Ising network of seven spins with a mode that stretches one bond and shortens another

With Pauli matrices X, Y, Z, and no cut-off on the quanta, whose energy is the unit,
H = h + a†a + gV(a + a†), g = 0.5,
h = 0.25(X₁ + X₂ + X₃ + X₄ + X₅ + X₆ + X₇) + 0.25(Z₁Z₂ + Z₂Z₃ + Z₂Z₅ + Z₂Z₆ + Z₃Z₄ + Z₄Z₅ + Z₄Z₆ + Z₄Z₇),
V = Z₃Z₄ − Z₄Z₇.
Enclose the lowest energy E.

Bounds are rounded outwards (lower ones down, upper ones up). Gaps come from the printed numbers.

h has the lowest level −2.476. With |A|² = A†A, dropping |a + gV|² leaves h − 0.25V² ≥ −3.001, where
V² = 2 − 2Z₃Z₇.
The bound ignores the commutators
C = [h, V] = −0.5i(Y₃Z₄ + Z₃Y₄ − Y₄Z₇ − Z₄Y₇),
D = [V, C] = −X₃ − X₇ − 2X₄ + 2Z₃X₄Z₇,
C†C = 1 + 0.5(X₃X₄ − Y₃Y₇ − Z₃Z₇ + X₄X₇).

Eigenstates have ⟨[H, Va]⟩ = ⟨(C − V)a − gV²⟩ = 0. Adding cg times this and its adjoint turns the square into |a + g(1 − c)V − gcC|², and leaves h − g²[(1 + c²)V² − c(1 − c)D + c²C†C]. Its lowest level, a lower bound on E for any c, is at least −2.968 at c = 0.05, −2.948 at 0.1, −2.939 at 0.15, −2.942 at 0.2 and −2.956 at 0.25 (near the best of eleven values tried, 60 ms in all). For c = 0.15 the operator is
h − 0.255625V² + 0.031875D − 0.005625C†C = −0.516875 + 0.25(X₁ + X₂ + X₅ + X₆) + 0.218125(X₃ + X₇) + 0.18625X₄ + 0.25(Z₁Z₂ + Z₂Z₃ + Z₂Z₅ + Z₂Z₆ + Z₃Z₄ + Z₄Z₅ + Z₄Z₆ + Z₄Z₇) − 0.0028125(X₃X₄ − Y₃Y₇ + X₄X₇) + 0.5140625Z₃Z₇ + 0.06375Z₃X₄Z₇.

The adiabatic bound works with the coordinate q = (a + a†)/2 instead. The zero-point energy of an oscillator of frequency κ gives a†a ≥ (1 − κ²)q² − (1 − κ)/2, and what is left can be minimized at each q. The lowest level of h + qV is concave in q, so it lies above its chords, and its slope is at most 2 in size. At q = −1.2, −1, …, 1.2 it is at least −3.822, −3.443, −3.08, −2.76, −2.55, −2.474, −2.476, −2.557, −2.772, −3.093, −3.457, −3.836, −4.223. With κ = 0.25 the worst piece is −1.901 − 1.935q + 0.9375q² − 0.375, at q ≈ 1.032, so E ≥ −3.275. A finer grid gives −3.274 at κ = 0.25, and a coherent state at q = 0.95 gives E ≤ −2.837.

Ritz gives −2.651 with 1 quantum, −2.781 with 2, −2.8662 with 4 and −2.8737734 with 8. From below, E ≥ x if every 128×128 pivot Fₙ = h + n − x − (n + 1)g²VFₙ₊₁⁻¹V is positive, where a completed square shows Fₙ ≥ n/2 for large n. With that and Ritz at 17 quanta, E is in [−2.8737781, −2.8737780] (0.3 s). Relative to the shift from h's level (≈ 0.398) the gaps are 32% (square), 16% (commutator) and 101% (adiabatic).

uncertified means | h | V² | D | C†C
lowest level at c = 0 | −2.18 | 3.27 | 3.11 | 1.49
at c = 0.15 | −2.15 | 3.35 | 2.37 | 1.43
Ritz state, with ⟨a†a⟩ ≈ 0.78 | −2.02 | 3.53 | 1.34 | 1.50

As g varies, with the lower bounds on the left:
g | square | commutator (c) | adiabatic (κ) | E | coherent state
0.125 | −2.490 | −2.487 (0.25) | −2.515 (0.94) | [−2.484, −2.483] | −2.476
0.25 | −2.545 | −2.529 (0.25) | −2.618 (0.75) | [−2.512, −2.511] | −2.477
0.375 | −2.689 | −2.648 (0.2) | −2.856 (0.4) | [−2.600, −2.599] | −2.486
0.5 | −3.001 | −2.939 (0.15) | −3.274 (0.25) | [−2.874, −2.873] | −2.837
0.75 | −4.152 | −4.082 (0.1) | −4.516 (0.1) | [−4.048, −4.047] | −4.043
1 | −5.871 | −5.800 (0.05) | −6.264 (0.05) | [−5.780, −5.779] | −5.778